The Neumann gap of a polyomino of 16 squares

· A B · · ·
· C D E · ·
· F G H · ·
I J K L M N
· O P · · ·

With ∂ψ/∂n = 0 on the boundary of these 16 unit squares, the continuum −∇² has λ₁ = 0. Bound λ₂. Where is its eigenfunction steepest?

Bounds are rounded outwards (lower ones down, upper ones up). Widths come from the printed bounds.

Let m be the mean of ψ on a square. Over adjacent pairs, Σ(m − m′)² ≤ ∫|∇ψ|², and the variance within the squares is at most ∫|∇ψ|²/π². Adding the variances between and within them gives 1/λ₂ ≤ 1/a + 1/π², where a is the gap of the squares' graph Laplacian.

Dropping AC, CF, EH, JK, KL and OP leaves a tree. Join every pair of squares by its path. By Cauchy–Schwarz, 16/a is at most the largest total length of the paths through one link.

link | smaller side | sizes | each side's summed distances to it | total length
DG | ABCDE | 5, 11 | 5, 22 | 5×11 + 11×5 + 5×22 = 220
GH | HLMN | 4, 12 | 6, 22 | 4×12 + 12×6 + 4×22 = 208
FG | FIJO | 4, 12 | 5, 23 | 4×12 + 12×5 + 4×23 = 200
HL | LMN | 3, 13 | 3, 34 | 3×13 + 13×3 + 3×34 = 180
FJ | IJO | 3, 13 | 2, 35 | 3×13 + 13×2 + 3×35 = 170
LM | MN | 2, 14 | 1, 47 | 2×14 + 14×1 + 2×47 = 136
BD | AB | 2, 14 | 1, 35 | 2×14 + 14×1 + 2×35 = 112
GK | KP | 2, 14 | 1, 29 | 2×14 + 14×1 + 2×29 = 100
MN | N | 1, 15 | 0, 61 | 15 + 61 = 76
AB | A | 1, 15 | 0, 49 | 15 + 49 = 64
IJ | I | 1, 15 | 0, 49 | 15 + 49 = 64
JO | O | 1, 15 | 0, 49 | 15 + 49 = 64
KP | P | 1, 15 | 0, 43 | 15 + 43 = 58
CD | C | 1, 15 | 0, 37 | 15 + 37 = 52
DE | E | 1, 15 | 0, 37 | 15 + 37 = 52

So a ≥ 4/55 and λ₂ ≥ 0.0721. The full Laplacian has the diagonal (2, 2, 3, 4, 2, 3, 4, 3, 1, 4, 4, 3, 2, 1, 2, 2). With 0.265 taken off it, the pivots are 1.74, 1.16, 1.87, 1.67, 1.14, 1.62, 0.976, −2.24, 0.735, 3.20, 4.53, 2.81, 1.38, 0.010, 0.621, 0.124. Only H's is negative, so a > 0.265 and λ₂ ≥ 0.258. From above, try a bilinear ψ with these corner values:

 · −8 −8 −8  ·  ·  ·
 · −8 −7 −5 −3  ·  ·
 · −6 −5 −2 −1  ·  ·
−4 −4 −3  1  8 20 24
−4 −3 −1  2 11 20 24
 · −2 −1 −1  ·  ·  ·

Summed from A to P, ∫|∇ψ|² = (4 + 34 + 30 + 76 + 52 + 30 + 112 + 348 + 4 + 28 + 88 + 412 + 684 + 96 + 16 + 36)/6 = 1025/3, ∫ψ² = (2164 + 1780 + 1536 + 850 + 298 + 744 + 238 + 246 + 508 + 286 + 46 + 1294 + 8172 + 17472 + 118 + 18)/36 = 17885/18 and ∫ψ = −1/2. Without its mean, ψ gives λ₂ ≤ 0.344. On triangles of diameter h, Crouzeix–Raviart elements with Liu's correction, and conforming linear ones, give these lower and upper bounds:

h | edges | lower | upper | width/upper | time
1 | 107 | 0.283 | 0.343 | 17% | 6 ms
1/2 | 406 | 0.299 | 0.323 | 7.4% | 20 ms
1/4 | 1580 | 0.3062 | 0.3148 | 2.7% | 30 ms
1/8 | 6232 | 0.3087 | 0.3120 | 1.1% | 0.2 s (also bounding λ₃ to λ₆)

As the last mesh also gives λ₃ ≥ 0.432, the level is simple. An accurate trial state spends these percentages of its kinetic energy in each square, uncertified:

 · <1  1  ·  ·  ·
 ·  2  4  3  ·  ·
 ·  2  5 14  ·  ·
<1  1  6 25 30  5
 ·  1  1  ·  ·  ·

H, L and M take 69% of it, on 19% of the area.